Effective mass along ∇x from the ground state's density, in a hexagonal lattice with plane group p31m

In the infinite continuum, H = −∇² + (∇²√ρ)/√ρ has ground state √ρ, where

ρ = 1 − 0.3 C₁ + 0.15 C₂
C₁ = cos(2x − y) + cos(x − 2y) + cos(x + y)
C₂ = sin(3x − 2y) + sin(3x − y) − sin(2x − 3y) − sin(2x + y) − sin(x − 3y) − sin(x + 2y)

The coordinates are the phases of the reciprocal basis vectors, in which ∇² = ∂x² + ∂x∂y + ∂y². For small k along ∇x the lowest band is φ|k|². Bound φ = m/m*, which is also a mean-field condensate's superfluid fraction at this density.

Bounds are rounded outwards (lower ones down, upper ones up). Percentages come from the printed numbers.

For periodic u, the state √ρ exp(iκ(x + u)) has energy κ²J, where J = ⟨ρ|∇(x + u)|²⟩ is a mean over the cell. The best u is exact to order κ², so φ = min J. Subdividing the cell proves 0.09 ≤ ρ ≤ 1.91, so φ ≥ 0.09. By Cauchy–Schwarz, any conserved current also gives a lower bound. A uniform one gives φ ≥ 1/⟨1/ρ⟩ ≥ 0.68. At fixed x, ρ averages to 1, so no u(x) improves on φ ≤ 1.

Any u has a residual r = ∇·ρ∇(x + u), and correcting it would lower J by exactly ⟨r (−∇·ρ∇)⁻¹ r⟩. Replacing ρ there by its extremes puts the minimum between J − R/0.09 and J − R/1.91, where R = ⟨r (−∇²)⁻¹ r⟩. These 32 waves are needed, with −∇²f = tf:

wave | t | mean square
f₁ = sin(2x − y) + sin(x + y) | 3 | 1
f₂ = cos(3x − y) − cos(2x + y) | 7 | 1
f₃ = cos(3x − 2y) − cos(x + 2y) | 7 | 1
f₄ = cos(2x − 3y) − cos(x − 3y) | 7 | 1
f₅ = sin x | 1 | 1/2
f₆ = cos y − cos(x − y) | 1 | 1
f₇ = sin y + sin(x − y) | 1 | 1
f₈ = cos 2y − cos(2x − 2y) | 4 | 1
f₉ = sin(3x − y) + sin(2x + y) | 7 | 1
f₁₀ = sin(3x − 2y) + sin(x + 2y) | 7 | 1
f₁₁ = sin(2x − 3y) − sin(x − 3y) | 7 | 1
f₁₂ = sin 3x | 9 | 1/2
f₁₃ = sin 3y + sin(3x − 3y) | 9 | 1
f₁₄ = sin(4x − 2y) + sin(2x + 2y) | 12 | 1
f₁₅ = cos(4x − y) − cos(3x + y) | 13 | 1
f₁₆ = cos(4x − 3y) − cos(x + 3y) | 13 | 1
f₁₇ = cos(3x − 4y) − cos(x − 4y) | 13 | 1
f₁₈ = sin 4x | 16 | 1/2
f₁₉ = cos 4y − cos(4x − 4y) | 16 | 1
f₂₀ = sin 4y + sin(4x − 4y) | 16 | 1
f₂₁ = cos(5x − 2y) − cos(3x + 2y) | 19 | 1
f₂₂ = cos(5x − 3y) − cos(2x + 3y) | 19 | 1
f₂₃ = cos(3x − 5y) − cos(2x − 5y) | 19 | 1
f₂₄ = sin(5x − y) + sin(4x + y) | 21 | 1
f₂₅ = sin(5x − 4y) + sin(x + 4y) | 21 | 1
f₂₆ = sin(4x − 5y) − sin(x − 5y) | 21 | 1
f₂₇ = sin 5x | 25 | 1/2
f₂₈ = sin 5y + sin(5x − 5y) | 25 | 1
f₂₉ = sin(6x − 3y) + sin(3x + 3y) | 27 | 1
f₃₀ = sin(6x − 2y) + sin(4x + 2y) | 28 | 1
f₃₁ = sin(6x − 4y) + sin(2x + 4y) | 28 | 1
f₃₂ = sin(4x − 6y) − sin(2x − 6y) | 28 | 1

∇x·∇C₁ = −1.5 f₁ and ∇x·∇C₂ = 2.5 f₂ + 2 f₃ − 0.5 f₄. So u = 0 has r = 0.45 f₁ + 0.375 f₂ + 0.3 f₃ − 0.075 f₄ and R = 0.45²×1/3 + 0.375²×1/7 + 0.3²×1/7 + 0.075²×1/7 ≈ 0.1013, giving −0.13 ≤ φ ≤ 0.95, which gains nothing from below. Next vary u in f₁, f₂, f₃ and f₄.

−∇·(C₁∇f₁) = (3/4) f₁ + (9/2) f₁₂ + (9/4) f₁₃ + 3 f₁₄
−∇·(C₂∇f₁) = (3/4) f₃ + (3/4) f₄ + (3/4) f₆ − (9/4) f₁₅ + (9/4) f₁₇ − 3 f₁₉ − (15/4) f₂₁ − (15/4) f₂₂
−∇·(C₁∇f₂) = −(11/4) f₂ − 2 f₈ + (17/4) f₁₆ + (23/4) f₂₁
−∇·(C₂∇f₂) = −(1/4) f₇ + (7/4) f₁₀ + (7/4) f₁₁ + 3 f₁₄ − 4 f₂₀ − (21/4) f₂₄ − (21/4) f₂₅ − (25/2) f₂₇ + (27/4) f₂₉ + 7 f₃₀
−∇·(C₁∇f₃) = (11/4) f₄ − (5/4) f₆ + (17/4) f₁₅ − 5 f₁₉ + (23/4) f₂₂
−∇·(C₂∇f₃) = (3/4) f₁ + (1/4) f₇ + (7/4) f₉ − (7/4) f₁₁ − 8 f₁₈ − (21/4) f₂₄ − (21/4) f₂₆ − (25/4) f₂₈ + (27/4) f₂₉ + 7 f₃₁
−∇·(C₁∇f₄) = (11/4) f₃ − (5/4) f₆ + 2 f₈ − (17/4) f₁₇ − 5 f₁₉ + (23/4) f₂₃
−∇·(C₂∇f₄) = (3/4) f₁ + (1/2) f₅ − (7/4) f₉ + (7/4) f₁₀ − 3 f₁₄ − 4 f₂₀ + (21/4) f₂₅ − (21/4) f₂₆ + (25/4) f₂₈ − 7 f₃₂

With coefficients c₁, c₂, c₃ and c₄, J = 1 − 0.9 c₁ − 0.75 c₂ − 0.6 c₃ + 0.15 c₄ + 2.775 c₁² + 0.225 c₁c₃ + 0.225 c₁c₄ + 7.825 c₂² + 7 c₃² − 1.65 c₃c₄ + 7 c₄². Near its minimum, u = 0.16 f₁ + 0.05 f₂ + 0.04 f₃ − 0.01 f₄ has J ≈ 0.897 and
r = 0.002625 f₁ − 0.01625 f₂ − 0.00625 f₃ + 0.01 f₄ + 0.00075 f₅ − 0.02925 f₆ + 0.000375 f₇ − 0.036 f₈ − 0.013125 f₉ − 0.0105 f₁₀ − 0.002625 f₁₁ + 0.216 f₁₂ + 0.108 f₁₃ + 0.117 f₁₄ + 0.105 f₁₅ + 0.06375 f₁₆ − 0.04125 f₁₇ + 0.048 f₁₈ + 0.027 f₁₉ + 0.024 f₂₀ + 0.17625 f₂₁ + 0.159 f₂₂ − 0.01725 f₂₃ + 0.070875 f₂₄ + 0.04725 f₂₅ + 0.023625 f₂₆ + 0.09375 f₂₇ + 0.046875 f₂₈ − 0.091125 f₂₉ − 0.0525 f₃₀ − 0.042 f₃₁ − 0.0105 f₃₂.
Then R ≈ 0.0118 (its largest parts being 22% from f₁₂, 14% from f₂₁ and 11% from f₂₂), so 0.76 ≤ φ ≤ 0.90. The best u has the symmetry of ∇x·∇ρ, and all such waves up to a cutoff give:

symmetrized waves in u | J ≤ | φ ≥ | φ ≤ | width/(1 − φ) | time
14 with t ≤ 7 | 0.90 | 0.77 | 0.90 | 107% | 0.7 ms
34 with t ≤ 19 | 0.885 | 0.843 | 0.883 | 33% | 0.7 ms
78 with t ≤ 43 | 0.8792 | 0.8743 | 0.8790 | 3.9% | 0.9 ms
175 with t ≤ 97 | 0.87847 | 0.87807 | 0.87846 | 0.32% | 2 ms
376 with t ≤ 211 | 0.878409 | 0.878396 | 0.878409 | 0.011% | 6 ms

So 1.138421 ≤ m*/m ≤ 1.138439. Second order in ρ − 1 gives 1 − 0.1013, which is provably too high, by about 17% of 1 − φ.

Changing the modulation gives:

ρ | second order | certified φ
1 − 0.15 C₁ + 0.075 C₂ | 0.975 | [0.973, 0.974]
1 + 0.15 C₂ | 0.966 | [0.964, 0.965]
1 − 0.3 C₁ | 0.933 | [0.916, 0.917]